Three lower bounds compared for a cosh-type well in four-dimensional hyperbolic space

(a) A particle in four-dimensional hyperbolic space of curvature −1 has H = −∇² + V with V = (1/4) cosh²r − 20 sech²r (ħ²/2m = 1), where r is the distance from a fixed point. E₀ is its lowest energy. Bound E₀ by a solvable potential, by a factorization and by Temple's inequality.
(b) As in (a), with V = (1/2) cosh²r − 20 sech²r.

Bounds are rounded outwards (lower ones down, upper ones up), and energy variances are rounded up. Gaps, percentages and ratios of misses come from the rounded numbers as printed.

(a) The ground state has no node, so work among radial states. Here ∇²ψ = ψ″ + 3ψ′ coth r, with weight sinh³r. Put y = sech²r ∈ (0, 1], so that y′ = −2y tanh r, tanh²r = 1 − y and V = 1/(4y) − 20y.

The Pöschl–Teller potential V₀ = −2091y/100 has levels eₙ = 9/4 − (13/5 − 2n)² for n < 13/10, and a continuum from 9/4. Since
  y(V − V₀ − 19/20) = 1/4 − 19y/20 + 91y²/100 = (91/100)(y − 95/182)² + 3/1456 ≥ 0
min–max gives E₀ ≥ −451/100 + 19/20 = −89/25.

For real W(r), integrating ‖ψ′ + Wψ‖² by parts gives H = A†A + U, with A = d/dr + W and U = V + div W − W², where div W = W′ + 3W coth r. As A†A ≥ 0, E₀ ≥ inf U, and a number lies under U if the difference can be written with no negative term. With W = (a + by) tanh r, U = 1/(4y) + 3a − a² + (a² − 2ab + a + b − 20)y + (2ab − b² + 3b)y² + b²y³, and inf U is largest near a = 4.16 and b = −0.103. For W = (25/6 − y/10) tanh r,
  div W = 25/2 + 61y/15 − 3y²/10 and W² = 625/36 − 655y/36 + 253y²/300 − y³/100
  U = 1/(4y) − 175/36 + 407y/180 − 343y²/300 + y³/100
  y(U + 141/40) = 1/4 − 481y/360 + 407y²/180 − 343y³/300 + y⁴/100 = (y − 5/12)²[(1 − y)(9/8 − y/100) + 6813/152000] + (1024/7125)(y − 585/1024)² ≥ 0
so E₀ ≥ −141/40 = −3.525.

Let E₁ be the next level in this sector. The Pöschl–Teller potential V₀ = −30y has levels eₙ = 9/4 − (7/2 − 2n)² for n < 7/4, and a continuum from 9/4. Since
  y(V − V₀ − 25/8) = 1/4 − 25y/8 + 10y² = 10(y − 5/32)² + 3/512 ≥ 0
min–max gives E₁ ≥ 25/8. If E₁ ≥ ρ, then (H − E₀)(H − ρ) ≥ 0, so a state of mean energy η < ρ and variance σ² gives Temple's bounds η − σ²/(ρ − η) ≤ E₀ ≤ η.

For ψ = (1 − y/4)φ with φ = (sech r)^(9/2), (H + 3)ψ = (1/(4y) − 61/16 + 155y/16 − 115y²/16)φ. Averaging over the normalized φ², ⟨yⁿ⁺¹⟩/⟨yⁿ⟩ = (n + 3)/(n + 5), so ⟨1/y²⟩ = 6, ⟨1/y⟩ = 2, ⟨y⟩ = 3/5, ⟨y²⟩ = 2/5, ⟨y³⟩ = 2/7 and ⟨y⁴⟩ = 3/14. Then
  ‖ψ‖² = ⟨1 − y/2 + y²/16⟩ = 1 − 3/10 + 1/40 = 29/40
  (ψ, (H + 3)ψ) = ⟨1/(4y) − 31/8 + 681y/64 − 615y²/64 + 115y³/64⟩ = 1/2 − 31/8 + 2043/320 − 123/32 + 115/224 = −719/2240
  ‖(H + 3)ψ‖² = ⟨1/(16y²) − 61/(32y) + 4961/256 − 9915y/128 + 38055y²/256 − 17825y³/128 + 13225y⁴/256⟩ = 3/8 − 61/16 + 4961/256 − 5949/128 + 7611/128 − 17825/448 + 39675/3584 = 745/3584
so η = −3 + (−719/2240)/(29/40) = −5591/1624 and σ² = (745/3584)/(29/40) − (719/1624)² < 0.0908. Thus E₀ ≥ −5591/1624 − 0.0908/(25/8 + 5591/1624) > −3.4566.

So −3.4566 ≤ E₀ ≤ −3.4427, a gap of 0.085% of the zero-point energy (16.3). Numerically (uncertified) E₀ ≈ −3.44636. On the same scale the lower bounds −3.5600, −3.5250 and −3.4566 miss it by 0.70%, 0.48% and 0.063%, and the upper by 0.022%. Here Temple's inequality comes 0.07864/0.01024 ≈ 7.7 times closer than the factorization.

(b) Put y = sech²r ∈ (0, 1], so that y′ = −2y tanh r, tanh²r = 1 − y and V = 1/(2y) − 20y.

The Pöschl–Teller potential V₀ = −546y/25 has levels eₙ = 9/4 − (27/10 − 2n)² for n < 27/20, and a continuum from 9/4. Since
  y(V − V₀ − 23/12) = 1/2 − 23y/12 + 46y²/25 = (46/25)(y − 25/48)² + 1/1152 ≥ 0
min–max gives E₀ ≥ −126/25 + 23/12 = −937/300.

With W = (a + by + ky²) tanh r, U = 1/(2y) + 3a − a² + (a² − 2ab + a + b − 20)y + (2ab − 2ak − b² + 3b − k)y² + (2ak + b² − 2bk + 5k)y³ + (2bk − k²)y⁴ + k²y⁵, and inf U is largest near a = 4.57, b = −0.891 and k = 0.493. For W = (23/5 − y + 3y²/5) tanh r,
  div W = 69/5 + 18y/5 − 18y²/5 + 3y³ and W² = 529/25 − 759y/25 + 393y²/25 − 193y³/25 + 39y⁴/25 − 9y⁵/25
  U = 1/(2y) − 184/25 + 349y/25 − 483y²/25 + 268y³/25 − 39y⁴/25 + 9y⁵/25
  y(U + 149/50) = 1/2 − 219y/50 + 349y²/25 − 483y³/25 + 268y⁴/25 − 39y⁵/25 + 9y⁶/25 = (y − 1/3)²[(y − 2/3)²[(9/25)(y − 7/6)² + 3/100] + 8(y − 217/300)² + 303/40000] + (289/14400)(y − 11/17)² ≥ 0
so E₀ ≥ −149/50 = −2.98.

The Pöschl–Teller potential V₀ = −30y has levels eₙ = 9/4 − (7/2 − 2n)² for n < 7/4, and a continuum from 9/4. Since
  y(V − V₀ − 22/5) = 1/2 − 22y/5 + 10y² = 10(y − 11/50)² + 2/125 ≥ 0
min–max gives E₁ ≥ 22/5.

For ψ = (1 − y/4)φ with φ = (sech r)^(9/2), (H + 3)ψ = (1/(2y) − 31/8 + 155y/16 − 115y²/16)φ. Averaging over the normalized φ², ⟨yⁿ⁺¹⟩/⟨yⁿ⟩ = (n + 3)/(n + 5), so ⟨1/y²⟩ = 6, ⟨1/y⟩ = 2, ⟨y⟩ = 3/5, ⟨y²⟩ = 2/5, ⟨y³⟩ = 2/7 and ⟨y⁴⟩ = 3/14. Then
  ‖ψ‖² = ⟨1 − y/2 + y²/16⟩ = 1 − 3/10 + 1/40 = 29/40
  (ψ, (H + 3)ψ) = ⟨1/(2y) − 4 + 341y/32 − 615y²/64 + 115y³/64⟩ = 1 − 4 + 1023/160 − 123/32 + 115/224 = 71/1120
  ‖(H + 3)ψ‖² = ⟨1/(4y²) − 31/(8y) + 1581/64 − 5265y/64 + 38285y²/256 − 17825y³/128 + 13225y⁴/256⟩ = 3/2 − 31/4 + 1581/64 − 3159/64 + 7657/128 − 17825/448 + 39675/3584 = 703/3584
so η = −3 + (71/1120)/(29/40) = −2365/812 and σ² = (703/3584)/(29/40) − (71/812)² < 0.263. Thus E₀ ≥ −2365/812 − 0.263/(22/5 + 2365/812) > −2.949.

So −2.949 ≤ E₀ ≤ −2.912, a gap of 0.22% of the zero-point energy (16.6). Numerically (uncertified) E₀ ≈ −2.9257. On the same scale the lower bounds −3.124, −2.980 and −2.949 miss it by 1.2%, 0.33% and 0.14%, and the upper by 0.083%. Here Temple's inequality comes 0.0543/0.0233 ≈ 2.3 times closer than the factorization.